Staging in an intercalation compound, with V₃, V₄, V₅ and μ

Each gallery of an infinite layered host is empty or full, n = 0 or 1, and full galleries must be at least 3 apart. The energy is the sum over i of w = V₃nᵢ₋₃nᵢ + V₄nᵢ₋₄nᵢ + V₅nᵢ₋₅nᵢ − μnᵢ. Bound the least energy per gallery, E₀, over all sequences, for (V₃, V₄, V₅, μ) = (2, 1, 1, 3), (2, −3, −3, 17) and (−3, 3, 2, 3).

A sequence is a walk v → v′ on 9 states, the last five symbols, and w(x) is the cost of appending x, with × if that is forbidden. For any function u, u(v′) − u(v) telescopes, so E₀ ≥ min [w + u(v′) − u(v)] over all steps. Any cycle's mean cost is an upper bound, and the best u reaches the minimum mean cycle.

For (2, 1, 1, 3), no step is cheaper than appending 1 to 00000, so E₀ ≥ −3. Howard's policy iteration chooses one step p from each state, at first the cheapest. It keeps the best cycle, reroutes the states that miss it, and solves u(v) = w − (cycle mean) + u(v′) along p. The next round takes the steps of least w + u(v′). The table gives each round's p, after rerouting, and its u.

v | w(0) | w(1) | p₁ | u₁ | p₂ | u₂
00000 | 0 | −3 | 1 | −2 | 1 | −2
00001 | 0 | × | 0 | 2/3 | 0 | 1/2
00010 | 0 | × | 0 | 1/3 | 0 | 0
00100 | 0 | −1 | 1 | 0 | 0 | −1/2
01000 | 0 | −2 | 1 | −1 | 1 | −1
01001 | 0 | × | 0 | 2/3 | 0 | 1/2
10000 | 0 | −2 | 1 | −1 | 0 | −3/2
10001 | 0 | × | 0 | 2/3 | 0 | 1/2
10010 | 0 | × | 0 | 1/3 | 0 | 0

Gaps are relative to the full range of the energy per gallery, from the minimum to the maximum mean cycle, 1/2.
Round 1: repeating (100) gives E₀ ≤ −1/3. A worst step, 00100 → 01000, gives E₀ ≥ −1, a gap of 133%.
Round 2: repeating (0010) gives E₀ ≤ −1/2. Take u = u₂. Then no excess Δ = w + u(v′) − u(v) + 1/2 is negative:

v | u | Δ(0) | Δ(1)
00000 | −2 | 1/2 | 0
00001 | 1/2 | 0 | ×
00010 | 0 | 0 | ×
00100 | −1/2 | 0 | 1/2
01000 | −1 | 0 | 0
01001 | 1/2 | 0 | ×
10000 | −3/2 | 0 | 1/2
10001 | 1/2 | 0 | ×
10010 | 0 | 0 | ×

Δ vanishes along 10001 → 00010 → 00100 → 01000 → 10001, which repeats (0001), which is stage 4, so E₀ = (V₄ − μ)/4 = −1/2. Other cycles, such as (000001), have no excess either. In all, 8 steps on 7 states lie on such cycles. The largest eigenvalue of their adjacency matrix is the root 1.1510 of x⁶ − x² − 1, whose logarithm, 0.141, is the residual entropy per gallery. Now vary μ alone. As E₀ is concave, certificates at the crossings and limits (not shown) prove the whole table.

a ground state | E₀ | range
(0) | 0 | μ ≤ 0
(000001) | −μ/6 | 0 ≤ μ ≤ 3
(0001) | (1 − μ)/4 | 3 ≤ μ ≤ 5
(001) | (2 − μ)/3 | μ ≥ 5

For (2, −3, −3, 17), no step is cheaper than appending 1 to 01000, so E₀ ≥ −3 − 17 = −20.

v | w(0) | w(1) | p₁ | u₁
00000 | 0 | −17 | 1 | −2
00001 | 0 | × | 0 | 10
00010 | 0 | × | 0 | 5
00100 | 0 | −15 | 1 | 0
01000 | 0 | −20 | 1 | −5
01001 | 0 | × | 0 | 10
10000 | 0 | −20 | 1 | −5
10001 | 0 | × | 0 | 10
10010 | 0 | × | 0 | 5

Round 1: repeating (100) gives E₀ ≤ −5. Take u = u₁. Then no excess Δ = w + u(v′) − u(v) + 5 is negative:

v | u | Δ(0) | Δ(1)
00000 | −2 | 5 | 0
00001 | 10 | 0 | ×
00010 | 5 | 0 | ×
00100 | 0 | 0 | 0
01000 | −5 | 5 | 0
01001 | 10 | 0 | ×
10000 | −5 | 8 | 0
10001 | 10 | 0 | ×
10010 | 5 | 0 | ×

Δ vanishes along 01001 → 10010 → 00100 → 01001, which repeats (001), which is stage 3, so E₀ = (V₃ − μ)/3 = −5. Other cycles, such as (0001), have no excess either. In all, 7 steps on 6 states lie on such cycles. The largest eigenvalue of their adjacency matrix is the root 1.2207 of x⁴ − x − 1, whose logarithm, 0.199, is the residual entropy per gallery. Now vary μ alone.

a ground state | E₀ | range
(0) | 0 | μ ≤ −3
(0001) | (−3 − μ)/4 | −3 ≤ μ ≤ 17
(001) | (2 − μ)/3 | μ ≥ 17

For (−3, 3, 2, 3), no step is cheaper than appending 1 to 00100, so E₀ ≥ −3 − 3 = −6.

v | w(0) | w(1) | p₁ | u₁ | p₂ | u₂
00000 | 0 | −3 | 1 | 3 | 1 | 3
00001 | 0 | × | 0 | 4 | 0 | 4
00010 | 0 | × | 0 | 2 | 0 | 2
00100 | 0 | −6 | 1 | 0 | 1 | 0
01000 | 0 | 0 | 0 | 7 | 1 | 6
01001 | 0 | × | 0 | 4 | 0 | 4
10000 | 0 | −1 | 1 | 5 | 1 | 5
10001 | 0 | × | 0 | 4 | 0 | 4
10010 | 0 | × | 0 | 2 | 0 | 2

Gaps are relative to the full range, 2.
Round 1: repeating (100) gives E₀ ≤ −2. The worst step, 01000 → 10001, gives E₀ ≥ 4 − 7 = −3, a gap of 50%.
Round 2: repeating (100) gives E₀ ≤ −2. Take u = u₂. Then no excess Δ = w + u(v′) − u(v) + 2 is negative:

v | u | Δ(0) | Δ(1)
00000 | 3 | 2 | 0
00001 | 4 | 0 | ×
00010 | 2 | 0 | ×
00100 | 0 | 8 | 0
01000 | 6 | 1 | 0
01001 | 4 | 0 | ×
10000 | 5 | 0 | 0
10001 | 4 | 0 | ×
10010 | 2 | 0 | ×

Δ vanishes along 01001 → 10010 → 00100 → 01001, which repeats (001), which is stage 3, so E₀ = (V₃ − μ)/3 = −2. No other cycle ties. A cheapest fault, …(001) 0001001 (001)…, pays 8 on 00100 → 01000. Now vary μ alone.

a ground state | E₀ | range
(0) | 0 | μ ≤ −3
(001) | (−3 − μ)/3 | μ ≥ −3